An electron in a layer with an electric field and a Neumann wall: local-energy bounds

In effective atomic units, H = −½ d²/dz² + 0.02z acts in the 1D continuum region 0 < z < 10, with ∂ψ/∂z = 0 at z = 0 and ψ = 0 at z = 10. The electric force is 0.02, towards the left wall. Bound E, the lowest level, from both sides.

Bounds, including intermediate ones, are rounded outwards (lower ones down, upper ones up). Gaps and shortfalls come from the printed numbers.

Since 0.02z ≥ 0, and the lowest level without it is at least 0.01233, E ≥ 0.01233.

Put z = 10x and write ψ = f(x). On 0 < x < 1,
  Hf = [−f″ + 40x f]/200.
The boundary conditions are f′(0) = 0 and f(1) = 0. If f > 0 inside, E lies between the extremes of the local energy e = Hf/f (Barta). For e to stay finite, f needs f″(1) = 0.

For f = a₀ + a₁x + a₂x² + a₃x³ that means a₁ = 0, a₀ + a₁ + a₂ + a₃ = 0 and a₂ + 3a₃ = 0, so f = 2 − 3x² + x³ = (1 − x)(2 + 2x − x²). Then e = (3 + 40x + 40x² − 20x³)/(200 + 200x − 100x²), which is least at x = 0 and greatest at x = 1, so 0.015 ≤ E ≤ 0.21.

Degree 5 allows:
  f = (1 − x)(2 + 2x − 8x² + 6x³ − x⁴) = 2 − 10x² + 14x³ − 7x⁴ + x⁵,
  f′ = −20x + 42x² − 28x³ + 5x⁴,
  f″ = −20 + 84x − 84x² + 20x³,
  200·Hf = 20 − 4x + 84x² − 420x³ + 560x⁴ − 280x⁵ + 40x⁶,
  e = (5 + 4x + 25x² − 80x³ + 60x⁴ − 10x⁵)/(100 + 100x − 400x² + 300x³ − 50x⁴).
Expand both polynomials in x^j(1 − x)^(5 − j):
j | numerator | denominator | ratio
0 | 5 | 100 | 0.0500
1 | 29 | 600 | 0.0483
2 | 91 | 1000 | 0.0910
3 | 69 | 700 | 0.0986
4 | 16 | 250 | 0.0640
5 | 4 | 50 | 0.0800
The denominators are positive, so f has no other zero and e is a weighted mean of the ratios. Rows 1 and 3 prove 0.0483 ≤ E ≤ 0.0986. Subdivision sharpens that to 0.0499 ≤ E ≤ 0.0827, with e least near x = 0.01.

Degree 9 does better:
  f = (1 − x)(11 + 11x − 55x² + 19x³ + 95x⁴ − 147x⁵ + 98x⁶ − 33x⁷ + 5x⁸) = 11 − 66x² + 74x³ + 76x⁴ − 242x⁵ + 245x⁶ − 131x⁷ + 38x⁸ − 5x⁹,
  f′ = −132x + 222x² + 304x³ − 1210x⁴ + 1470x⁵ − 917x⁶ + 304x⁷ − 45x⁸,
  f″ = −132 + 444x + 912x² − 4840x³ + 7350x⁴ − 5502x⁵ + 2128x⁶ − 360x⁷,
  200·Hf = 132 − 4x − 912x² + 2200x³ − 4390x⁴ + 8542x⁵ − 11808x⁶ + 10160x⁷ − 5240x⁸ + 1520x⁹ − 200x¹⁰,
  e = (66 + 64x − 392x² + 708x³ − 1487x⁴ + 2784x⁵ − 3120x⁶ + 1960x⁷ − 660x⁸ + 100x⁹)/(1100 + 1100x − 5500x² + 1900x³ + 9500x⁴ − 14700x⁵ + 9800x⁶ − 3300x⁷ + 500x⁸).
Expand both polynomials in x^j(1 − x)^(9 − j):
j | numerator | denominator | ratio
0 | 66 | 1100 | 0.06000
1 | 658 | 11000 | 0.05982
2 | 2496 | 42900 | 0.05818
3 | 5300 | 86600 | 0.06120
4 | 6429 | 105600 | 0.06088
5 | 5045 | 84400 | 0.05977
6 | 2714 | 45500 | 0.05965
7 | 990 | 16300 | 0.06074
8 | 211 | 3600 | 0.05861
9 | 23 | 400 | 0.05750
Rows 9 and 3, rounded outwards, prove 0.05750 ≤ E ≤ 0.06121. Subdivision sharpens that to 0.05750 ≤ E ≤ 0.06023, with e least at x = 1.

The next level is Δ ≈ 0.151 higher. Polynomials fitted to flatten e about a numerical solution's energy, checked exactly, give:
degree | lower | upper | gap/Δ | seconds
5 | 0.052 | 0.068 | 0.11 | 0.007
7 | 0.0588 | 0.0611 | 0.015 | 0.01
9 | 0.05972 | 0.05986 | 9.3e-4 | 0.01
11 | 0.0597895 | 0.0597927 | 2.1e-5 | 0.02
14 | 0.059791115 | 0.059791132 | 1.1e-7 | 0.03

At E ≈ 0.05979 the eigenfunction's series begins 1 − 5.98x² + 6.67x³ + 5.96x⁴ − 15.9x⁵, and f/11 begins 1 − 6x² + 6.73x³ + 6.91x⁴ − 22x⁵. The printed f of degree 9 has ⟨z⟩ ≈ 1.958, against 1.956 for the eigenfunction (both uncertified). Its bounds are 0.018 Δ apart, while its mean energy is only 7.1e-7 Δ above E (from unrounded values). The comparison bound falls short of the best upper bound by 0.31 Δ (potential's minimum).

Local-energy bounds on the same level with ∂ψ/∂z = −σψ at z = 10:
σ | lower | upper
0 | 0.05933 | 0.05934
0.1 | 0.05941 | 0.05942
1 | 0.05964 | 0.05965
∞ (ψ = 0) | 0.05979 | 0.05980